Zero-point energy of GaF₂ with the exact kinetic energy

In GaF₂, let ρ₁ and ρ₂ be the vectors from the central Ga to the two F atoms, in units of 1.771 Å, and θ the angle between them. Put uᵢ = 1/|ρᵢ|, zᵢ = 1 − uᵢ and d = cos θ + 0.46. With the commonest isotopes and the centre of mass removed, in cm⁻¹,

H = −0.2829(∇₁² + ∇₂²) − (0.2792∇₁ + 0.2792∇₂)² + V₁ + V₂ + 0.2829(u₁² + u₂²)(21900d²) + W,
Vᵢ = 283000zᵢ² − 398000zᵢ³ + 20000000zᵢ⁶,
W = 19000z₁z₂ + 1500(z₁u₁d + z₂u₂d).

The potential was fitted to B3LYP/def2-TZVPP gradients near equilibrium, except for the sixth powers, which were added to keep each Vᵢ above most of its quadratic term. The rounded numbers define H. Bound the lowest of its levels E₀ ≤ E₁ ≤ … with zero angular momentum and no exchange symmetry imposed. All claims are about this model, not about experiment.

Bounds, including any figure marked "at least", are rounded outwards (lower ones down, upper ones up), and the coefficients of inequalities in the safe direction. Gaps and percentages come from the printed bounds.

Three steps lead to a solvable operator below H. The term with the sum of gradients is the central Ga atom's kinetic energy, which is nonnegative and is dropped. By Sturm's theorem Vᵢ ≥ 232000zᵢ². And completing squares, 19000z₁z₂ ≥ −9500(z₁² + z₂²) and 1500zᵢuᵢd ≥ −1810zᵢ² − 1100·0.2829uᵢ²d².

At zero angular momentum ψ depends only on the lengths ρᵢ and on c = cos θ, and on ρ₁ρ₂ψ each −∇ᵢ² acts as −∂²/∂ρᵢ² + uᵢ²L², with L² = −∂_c(1 − c²)∂_c. What is left therefore separates, since both bonds see the same angular operator L² + 20800d². Its lowest levels λ are at least 127.1, 381.37, 633.78 and 884.27, as found in Legendre polynomials with the potential among high degrees replaced by its minimum.

Each bond is then a Kratzer problem k(−∂²/∂ρ² + λu²) + Dz², with levels D(1 − g/n²) for g = D/k and n = v + ½ + √(g + λ + ¼), v = 0, 1, …. For Ga–F, k = 0.2829 and D = 232000 − 9500 − 1810 = 220690, so g ≈ 780099 and the lowest has n − √g ≈ 0.572090 and an energy of at least 285.61. Adding the two bonds' energies at the same λ, for quanta (v₁, v₂, angular), gives E₀ ≥ 571.22 from (0, 0, 0), E₁ ≥ 714.74 from (0, 0, 1), E₂ ≥ 857.14 from (0, 0, 2) and E₃ ≥ 998.34 from (0, 0, 3) (200 ms).

That bound on E₀ is 150.7 under the best upper bound below, or 21% of E₀. In the best trial state below (uncertified), the central atom's kinetic energy accounts for 77.2 of it, the lowered stretching curves for 55.5 and the cross terms for 14.6; the other 3.4 is gained by relaxing the state.

Temple's inequality needs a bound on E₁ above E₀ ≈ 721.9, and 714.74 is below it. Call the separable operator H₀. The levels of H₀ + t(H − H₀) rise with t, so a lower bound at one t holds at all larger t, and for H. If at some t a level's Ritz value is under the known bound on the next, Lehmann's method bounds that level and all lower ones from below. Starting from the separable state (0, 0, 2), with 520 functions (32 s):

t | known | Ritz value of the level beneath, at this t | new bounds
0.76 | E₂ ≥ 857.14 | 851.0 | E₁ ≥ 850.9

Now take ρ₁^887.2 exp(−886ρ₁) ρ₂^887.2 exp(−886ρ₂) (1 − cos θ)^81(1 + cos θ)^30 times a polynomial in ρ₁, ρ₂ and cos θ. All integrals are rational multiples of its norm (4.4 s). The Ritz energy ε is an upper bound, and with E₁ ≥ 850.9 and the variance σ², Temple's lower bound is ε − σ²/(850.9 − ε), provided that the denominator is positive.

degree | functions | ε | σ² | Temple's bound | gap/E₀
0 | 1 | 726 | 3078 | 700 | 3.6%
2 | 10 | 722.4 | 493.3 | 718.4 | 0.55%
4 | 35 | 721.95 | 14.76 | 721.83 | 0.017%
6 | 84 | 721.9414 | 0.8211 | 721.9349 | 0.00090%
8 | 165 | 721.94077 | 0.08944 | 721.94007 | 9.7×10⁻⁵%
10 | 286 | 721.94072 | 0.01317 | 721.94061 | 1.5×10⁻⁵%

So 721.94061 ≤ E₀ ≤ 721.94072 for GaF₂. The harmonic frequencies of this H are 658.79, 618.31 and 172.28, and half their sum, 724.69, is too high by at least 2.7. The best state has ⟨zᵢ⟩ = 0.00240 and ⟨d⟩ = −0.0020, uncertified.

Gaps and ratios use the printed bounds unless stated. Intermediate decimals and uncertified values are each rounded from full precision. The final lower bound is the row of degree 10.